Ground-state bootstrap of a pair of quartic oscillators

On the whole of ℝ², with ħ = 1, H = ½(p_x² + p_y²) + V and
  V = (x⁴ + y⁴) + 3xy.
Bound the ground energy E₀ on both sides.

Bounds, including derived ones, are rounded outwards (lower ones down, upper ones up). Widths, growth factors and percentages come from the printed numbers, and keep two significant digits.

Expanded, V = x⁴ + y⁴ + 3xy. The ground state is invariant under (x, y) → (−x, −y) and (x, y) → (y, x). The partial derivatives of V are
  V_x = 4x³ + 3y
  V_y = 4y³ + 3x
Stationarity, ⟨[H, O]⟩ = 0, gives
  O = xp_x: ⟨p_x²⟩ = 4⟨x⁴⟩ + 3⟨xy⟩
So E₀ = ⟨ε⟩, with ε = 3x⁴ + 3y⁴ + 6xy.

Every state has ⟨O†O⟩ ≥ 0, and the ground state also has ⟨O†[H, O]⟩ ≥ 0, as O cannot lower its energy. For O = ∂_x + W, with a polynomial W, these are ⟨P⟩ ≥ 0 and ⟨N⟩ ≥ 0, where
  P = xV_x + W² − W_x, N = ½V_xx − 2WV_x + 0.5|∇W|², and likewise in the other variables.

From below:
  O = ∂_x + 1.4x + 1.1y: P₁ = 4x⁴ + 1.96x² + 6.08xy + 1.21y² − 1.4
  O = ∂_y + 1.1x + 1.4y: P₂ = 4y⁴ + 1.21x² + 6.08xy + 1.96y² − 1.4
  ε − 0.5P₁ − 0.5P₂ = x⁴ + y⁴ − 1.585x² − 0.08xy − 1.585y² + 1.4
This equals 0.04 + Σ vᵀGv, where the positive pivots of G's Gaussian elimination show that it is a sum of squares:
  v = (y², x², 1), G = [1, 0, −0.814; 0, 1, −0.814; −0.814, −0.814, 1.36], pivots ≈ 1.0, 1.0, 0.035
  v = (y, x), G = [0.043, −0.04; −0.04, 0.043], pivots ≈ 0.043, 0.0058
Hence E₀ ≥ 0.04.

From above:
  O = ∂_x + 2.9x + 0.4y: N₃ = −23.2x⁴ − 3.2x³y + 6x² − 17.4xy − 2.4y² + 4.285
  O = ∂_y + 0.4x + 2.9y: N₄ = −3.2xy³ − 23.2y⁴ − 2.4x² − 17.4xy + 6y² + 4.285
  −ε − 0.16N₃ − 0.16N₄ = 0.712x⁴ + 0.512x³y + 0.512xy³ + 0.712y⁴ − 0.576x² − 0.432xy − 0.576y² − 1.3712
This equals −1.72 + vᵀGv:
  v = (y², xy, x², 1), G = [0.712, 0.256, −0.14, −0.288; 0.256, 0.28, 0.256, −0.216; −0.14, 0.256, 0.712, −0.288; −0.288, −0.216, −0.288, 0.3488], pivots ≈ 0.71, 0.19, 0.19, 0.024
Hence E₀ ≤ 1.72.

Give weight 1 to x and y and weight 2 to each momentum. Both conditions, for all O up to a total weight, and stationarity, for products of two such O, form a semidefinite program in the moments. Its least and greatest ⟨H⟩ bound E₀, and its duals are checked exactly. The width between the bounds is relative to the zero-point energy, E₀ − min V ≈ 2.20.

constraints | free moments | lower | upper | width | seconds
⟨V⟩ with position moments only | 5 | −1.1251 | none | — | 0.02
weight 2, without ⟨O†[H, O]⟩ ≥ 0 | 5 | 0.19 | none | — | 0.02
weight 2 (8 operators) | 5 | 0.19 | 1.66 | 0.67 | 0.04
weight 3 (16 operators) | 10 | 1.059 | 1.27 | 0.096 | 0.08
weight 4 (30 operators) | 16 | 1.07612 | 1.089 | 0.0059 | 0.1
weight 5 (50 operators) | 25 | 1.0763855 | 1.076458 | 3.3×10⁻⁵ | 0.2
weight 6 (80 operators) | 35 | 1.07638689 | 1.07638697 | 3.6×10⁻⁸ | 0.8

Trial states give E₀ ≤ 1.34 (Hartree product) and E₀ ≤ 1.07638693 (44 oscillator states a variable). The bootstrap's upper bound passes the first at weight 3.

With constraints left out at weight 5, each bound's distance from the opposite end of the best interval, [1.07638689, 1.07638693], grows by the factor in brackets:

restriction | lower | upper
momenta appear in no product | 1.052 (×17000) | 1.38 (×4300)
no product of two momenta | 1.07621 (×120) | 1.0809 (×63)
no O above weight 2 mixes variables | 1.0750 (×970) | 1.098 (×300)
⟨O†[H, O]⟩ ≥ 0 only to weight 4, stationarity kept | 1.07612 (×190) | 1.089 (×180)
⟨O†O⟩ only to weight 4 | 1.076369 (×13) | 1.0782 (×25)

The same constraints bound other means. The further columns are uncertified.

mean of | certified at weight 5 | a loose optimum at weight 2, without ⟨O†[H, O]⟩ ≥ 0 | Hartree product state
x² | [0.39846, 0.39849] | 0.7835 | 0.29
xy | [−0.20941, −0.20937] | −0.58 | 0 within 10⁻⁴
x⁴ | [0.38877, 0.38881] | 0.6139 | 0.22
p_x² | [0.92696, 0.92704] | 0.71 | 0.89

The loose optimum has ⟨x⁴⟩/⟨x²⟩² = 1.00, as if |x| took a single value, while the true ratio is in [2.448, 2.449]. A Gaussian with variances 0.28 and 0.28 gives E₀ ≤ 1.364, above the best upper bound by 13% of the zero-point energy. The harmonic approximation min V + ½Σω, with min V ≈ −1.125 and ω ≈ 2.45, 3.46, gives 1.83, which is provably too high.